A one-dimensional cluster ABCD with contact forces

The real line holds one particle A of mass 2, one particle B of mass 4, one particle C of mass 1 and one particle D of mass 4. H = Σpᵢ²/2mᵢ + Σgᵢⱼδ(xᵢ − xⱼ) over six pairs (ħ = 1), where g(AB) = −4, g(AC) = −1, g(AD) = −1, g(BC) = −1, g(BD) = −4 and g(CD) = 1. Is ABCD stable, and where is the bottom E of its spectrum?

Decimal bounds, including those on the margin of stability, are rounded outwards (lower ones down, upper ones up). Percentages come from the printed bounds.

A pair of reduced mass μ has the cusp exp(−κ|x|), with κ = −μg: κ(AB) = 4 × 4/3 = 16/3, κ(AC) = 1 × 2/3 = 2/3, κ(AD) = 1 × 4/3 = 4/3, κ(BC) = 1 × 4/5 = 4/5, κ(BD) = 4 × 2 = 8 and κ(CD) = −1 × 4/5 = −4/5. So AB is bound at −½ × 16/3 × 4 = −32/3, AC is bound at −½ × 2/3 × 1 = −1/3, AD is bound at −½ × 4/3 × 1 = −2/3, BC is bound at −½ × 4/5 × 1 = −2/5 and BD is bound at −½ × 8 × 4 = −16.

Hall–Post: the internal kinetic energy is the sum of the pairs' relative ones with weights (mᵢ + mⱼ)/11, and each weight divides that pair's energy. Dropping the CD repulsion leaves E ≥ −(32/3)/(6/11) − (1/3)/(3/11) − (2/3)/(6/11) − (2/5)/(5/11) − 16/(8/11) = −1122/25 = −44.8800.

Barta: E is at least the least Hψ/ψ of any positive ψ. The product ψ of the six cusps cancels every δ, and decays in each gap at the rate a = Σκ of the pairs spanning it. With vᵢ = −∂ᵢ ln ψ/mᵢ, the twelve orderings up to reflection have
ordering | a | v | Hψ/ψ = −Σ½mv² | probability, rounded to sum to 1
ABCD | 22/3, 54/5, 128/15 | −11/3, −13/15, 34/15, 32/15 | −5989/225 | 0.0138
ABDC | 22/3, 54/5, 2/3 | −11/3, −13/15, 38/15, 2/3 | −6301/225 | 0.1765
ACBD | 22/3, 20/3, 128/15 | −11/3, 2/3, −7/15, 32/15 | −5221/225 | 0.0223
ACDB | 22/3, 20/3, 212/15 | −11/3, 2/3, −28/15, 53/15 | −10261/225 | 0.0135
ADBC | 22/3, 66/5, 2/3 | −11/3, −22/15, 47/15, 2/3 | −8461/225 | 0.1444
ADCB | 22/3, 66/5, 212/15 | −11/3, −22/15, −14/15, 53/15 | −9709/225 | 0.0068
BACD | 212/15, 54/5, 128/15 | −53/15, 5/3, 34/15, 32/15 | −8869/225 | 0.0072
BADC | 212/15, 54/5, 2/3 | −53/15, 5/3, 38/15, 2/3 | −9181/225 | 0.0916
BCAD | 212/15, 66/5, 128/15 | −53/15, 14/15, 7/3, 32/15 | −8989/225 | 0.0058
BDAC | 212/15, 20/3, 2/3 | −53/15, 28/15, 3, 2/3 | −1029/25 | 0.1483
CABD | 2/3, 20/3, 128/15 | −2/3, −3, −7/15, 32/15 | −469/25 | 0.2457
CBAD | 2/3, 66/5, 128/15 | −2/3, −47/15, 7/3, 32/15 | −7741/225 | 0.1241
The least value, in ACDB, proves E ≥ −10261/225 ≥ −45.6045. The probabilities go as 1/Πa, and averaging with their unrounded values gives E ≤ −31.4028.

The v need not be a gradient. Squaring ∂ᵢ + mᵢvᵢ proves E ≥ −max Σ½mv² whenever the separation speeds of two neighbours, before and after their exchange, add up to at least −2g: 8 for AB, 2 for AC, 2 for AD, 2 for BC, 8 for BD and −2 for CD. The optimum rounds to this, with v reversed and negated in mirror images.
ordering | v | Σ½mv²
ABCD | −4.16, −0.84, 2.49, 2.29 | 32.30505
ABDC | −4.02, −0.87, 2.66, 0.86 | 32.1952
ACBD | −4.01, 0.51, −0.82, 2.71 | 32.24315
ACDB | −3.16, 0.78, −1.54, 2.93 | 32.2028
ADBC | −3.16, −1.55, 2.92, 0.89 | 32.23945
ADCB | −3.12, −1.28, −0.96, 3.07 | 32.3218
BACD | −3.19, 1.49, 2.41, 1.84 | 32.24755
BADC | −3.16, 1.69, 2.14, 0.71 | 32.23855
BCAD | −3.17, 0.8, 1.88, 2.04 | 32.2754
BDAC | −3.1, 1.39, 2.94, 1 | 32.2278
CABD | −1.26, −3.78, −0.65, 2.86 | 32.2864
CBAD | −1.01, −2.98, 1.89, 2.28 | 32.23975
In ABDC, for instance, AB has 3.15 + 4.85 = 8 with BADC, BD has 3.53 + 4.47 = 8 with ADBC and DC has −1.8 − 0.2 = −2 with ABCD. Hence E ≥ −32.3218.

For an upper bound, let the rate in a gap depend freely on the two groups that it separates: a = 7.4 for A–BCD, 13.2 for B–ACD, 0.89 for C–ABD, 9.9 for D–ABC, 10.8 for AB–CD, 7.5 for AC–BD and 13.1 for AD–BC.
ordering | probability | v | Σ½mv² | contacts Σga
ABCD | 0.0168 | −3.7, −0.85, 0.9, 2.475 | 27.79 | −29.6 − 10.8 + 9.9 = −30.5
ABDC | 0.1870 | −3.7, −0.85, 2.4775, 0.89 | 27.81 | −29.6 − 43.2 + 0.89 = −71.91
ACBD | 0.0242 | −3.7, −0.1, −0.6, 2.475 | 26.67 | −7.4 − 7.5 − 39.6 = −54.5
ACDB | 0.0182 | −3.7, −0.1, −1.425, 3.3 | 39.54 | −7.4 + 7.5 − 52.8 = −52.7
ADBC | 0.1541 | −3.7, −1.425, 3.0525, 0.89 | 36.78 | −7.4 − 52.4 − 0.89 = −60.69
ADCB | 0.0104 | −3.7, −1.425, −0.1, 3.3 | 39.54 | −7.4 + 13.1 − 13.2 = −7.5
BACD | 0.0094 | −3.3, 1.2, 0.9, 2.475 | 35.88 | −52.8 − 10.8 + 9.9 = −53.7
BADC | 0.1048 | −3.3, 1.2, 2.4775, 0.89 | 35.89 | −52.8 − 10.8 + 0.89 = −62.71
BCAD | 0.0078 | −3.3, 0.1, 1.6, 2.475 | 36.60 | −13.2 − 13.1 − 9.9 = −36.2
BDAC | 0.1509 | −3.3, 1.425, 3.305, 0.89 | 37.16 | −52.8 − 7.5 − 0.89 = −61.19
CABD | 0.2012 | −0.89, −3.305, −0.6, 2.475 | 24.29 | −0.89 − 30 − 39.6 = −70.49
CBAD | 0.1152 | −0.89, −3.0525, 1.6, 2.475 | 33.84 | −0.89 − 52.4 − 9.9 = −63.19
The unrounded entries give E ≤ −31.8353, and sums of 3, 8 and 24 such functions give −31.8814, −31.9426 and −31.9900 (0.73 s).

Against E ≤ −31.9900, relative gaps are 40% for Hall–Post, 43% for Barta and 0.78% for the unrounded v, whose bound is −32.2392 (20 ms). Dropping the CD repulsion lowers that to −33.289. Uncertified, the optimum's multipliers (and the trial state) give probability 0.169 (0.190) to CABD, 0.181 (0.187) to ABDC and 0.166 (0.159) to ADBC, the trial state's three likeliest orderings, while ⟨δ⟩ is 6.16 (6.08) for AB, 0.95 (0.86) for AC, 4.38 (4.56) for AD, 0.92 (0.87) for BC, 8.58 (8.52) for BD and 0.75 (0.76) for CD.

The same bound on the fragments gives thresholds of at least −31.7063 for C + ABD, −49/3 for AC + BD, at least −16.0057 for A + BCD, at least −12.1552 for D + ABC, −32/3 for AB + CD, −16/15 for AD + BC and at least −0.8743 for B + ACD. So ABCD is stable, by at least 0.2837, or about 0.89% of |E|.